The order of the low levels of LiH₄⁵⁺ (centred tetrahedron, R = 1 bohr)

Two electrons move in the continuum around fixed nuclei: Li, H(2), H(3) and H(4) form a regular tetrahedron, at a distance R from H(1) at its centre, where R = 1. In atomic units Ĥ = h₁ + h₂ + 1/r₁₂, with h = −∇²/2 − 1/r_H(1) − 3/r_Li − 1/r_H(2) − 1/r_H(3) − 1/r_H(4). Energies omit the nuclear repulsion, 3·1/1 + 3/1 + 3·1/1.633 + 3·3/1.633 ≈ 13.348. The point group is C3v, with H(1) at (0, 0, 0.29), Li at (0, 0, −0.71) and H(2) at (0.94, 0, 0.62) and the others placed by symmetry. Levels are numbered 1¹A₁, 2¹A₁, … in each sector. How much of their order can be proved?

Bounds are rounded outwards (lower ones down, upper ones up). Gaps come from the printed numbers.

The states of h below −1.17 are counted by the eigenvalues above 1 of its Birman–Schwinger kernel. Expanding that in 1925 Sturmians, with a bound on the rest, shows that eigenvalue number 30 is at most 0.965, so there are only 29: 10×a₁ + 9×e + a₂. Gaussian orbitals |i⟩ approximate those, and 3×a₁ + 2×e more allow for correlation. Bounds on their residuals prove h ≥ Σ eᵢ|i⟩⟨i| − 1.17(1 − P), where P projects on all 36. These are the main ones used below, with their radius about the centre of charge, their mean inverse distance from each kind of centre (which shows where they sit) and their e:

orbital | √⟨r²⟩ | ⟨1/r_H(1)⟩ | ⟨1/r_Li⟩ | ⟨1/r_H(2)⟩ | e
1a₁ | 0.837 | 1.16 | 2.85 | 0.66 | −7.455
2a₁ | 1.02 | 1.56 | 1.14 | 0.97 | −5.088
1e | 1.30 | 0.94 | 0.81 | 0.84 | −3.899
3a₁ | 1.78 | 0.84 | 0.81 | 0.59 | −3.075
4a₁ | 1.7 | 0.76 | 0.81 | 0.67 | −2.767
2e | 1.7 | 0.69 | 0.77 | 0.69 | −2.700
3e | 1.9 | 0.62 | 0.56 | 0.59 | −2.347
5a₁ | 2.2 | 0.69 | 0.68 | 0.51 | −2.346

Without repulsion a configuration has its bare energy, the sum of its e. A state with an electron outside P is only known to lie above −7.455 − 1.17 = −8.625, a ceiling on every bound from these orbitals. Bazley's projection restores part of the repulsion: by Cauchy–Schwarz, 1/r₁₂ is at least the operator that is (Q r₁₂ Q)⁻¹ on a set Q of configurations and 0 elsewhere, so that replacement lowers every level. Here Q holds all 1296 products, and the true Ĥ in the same space gives upper bounds (26 s). Each gap is relative to the level's distance below the one-electron ion at −7.454.

level | leading configuration (uncertified) | its bare energy | lower | upper | gap
1¹A₁ | (1a₁)² 95% | −7.455 − 7.455 = −14.910 | −13.416 | −13.286 | 2.2%
1³A₁ | 1a₁ 2a₁ 99% | −7.455 − 5.088 = −12.543 | −11.782 | −11.766 | 0.37%
2¹A₁ | 1a₁ 2a₁ 92% | −7.455 − 5.088 = −12.543 | −11.520 | −11.428 | 2.3%
1³E | 1a₁ 1e 98% | −7.455 − 3.899 = −11.354 | −10.650 | −10.625 | 0.79%
1¹E | 1a₁ 1e 95% | −7.455 − 3.899 = −11.354 | −10.587 | −10.541 | 1.5%
2³A₁ | 1a₁ 3a₁ 96% | −7.455 − 3.075 = −10.530 | −9.884 | −9.864 | 0.83%
3¹A₁ | 1a₁ 3a₁ 91% | −7.455 − 3.075 = −10.530 | −9.810 | −9.765 | 1.9%
3³A₁ | 1a₁ 4a₁ 96% | −7.455 − 2.767 = −10.222 | −9.633 | −9.613 | 0.93%
4¹A₁ | 1a₁ 4a₁ 87% | −7.455 − 2.767 = −10.222 | −9.573 | −9.520 | 2.6%
2³E | 1a₁ 2e 96% | −7.455 − 2.700 = −10.155 | −9.512 | −9.483 | 1.4%
2¹E | 1a₁ 2e 90% | −7.455 − 2.700 = −10.155 | −9.470 | −9.421 | 2.5%
3³E | 1a₁ 3e 96% | −7.455 − 2.347 = −9.802 | −9.277 | −9.259 | 1.0%
3¹E | 1a₁ 3e 95% | −7.455 − 2.347 = −9.802 | −9.270 | −9.250 | 1.1%
5¹A₁ | 1a₁ 5a₁ 51% | −7.455 − 2.346 = −9.801 | −9.267 | −9.215 | 3.0%
4³A₁ | 1a₁ 5a₁ 95% | −7.455 − 2.346 = −9.801 | −9.251 | −9.232 | 1.1%

The same calculation puts every other level at −9.195 or above, so exactly 5·1 + 3·2 + 4·3 + 3·6 = 41 states lie lower, counting each level's spin and spatial degeneracy. The proved order is 1¹A₁ < 1³A₁ < 2¹A₁ < 1³E < 1¹E < 2³A₁ < 3¹A₁ < 3³A₁ < 4¹A₁ < 2³E < 2¹E < {3³E, 3¹E, 5¹A₁, 4³A₁}, with chains of overlapping enclosures in braces. Within braces, 3³E lies below 4³A₁.

Separate Temple–Lehmann bounds with correlated Gaussians narrow 1¹A₁ to [−13.297323, −13.297244], 1³A₁ to [−11.767870, −11.767527], 2¹A₁ to [−11.43824, −11.43793] and 1³E to [−10.62987, −10.62809].

Where one configuration makes up at least half of both a triplet and a singlet of the same symmetry, the best of these enclosures test Hund's rule. The means are those of the pure configuration in each spin:

configuration | levels | ⟨r₁₂⟩ | ⟨1/r₁₂⟩ | singlet − triplet | lower level
1a₁ 2a₁ | 1³A₁, 2¹A₁ | 1.43, 1.22 | 0.798, 1.15 | [0.329287, 0.329940] | triplet
1a₁ 1e | 1³E, 1¹E | 1.53, 1.42 | 0.757, 0.886 | [0.04109, 0.08887] | triplet
1a₁ 3a₁ | 2³A₁, 3¹A₁ | 1.73, 1.67 | 0.699, 0.844 | [0.054, 0.119] | triplet
1a₁ 4a₁ | 3³A₁, 4¹A₁ | 1.90, 1.88 | 0.637, 0.761 | [0.040, 0.113] | triplet
1a₁ 2e | 2³E, 2¹E | 1.73, 1.68 | 0.697, 0.787 | [0.013, 0.091] | triplet
1a₁ 3e | 3³E, 3¹E | 2.03, 2.02 | 0.567, 0.581 | [−0.011, 0.027] | undecided
1a₁ 5a₁ | 4³A₁, 5¹A₁ | 2.04, 2.03 | 0.590, 0.650 | [−0.035, 0.036] | undecided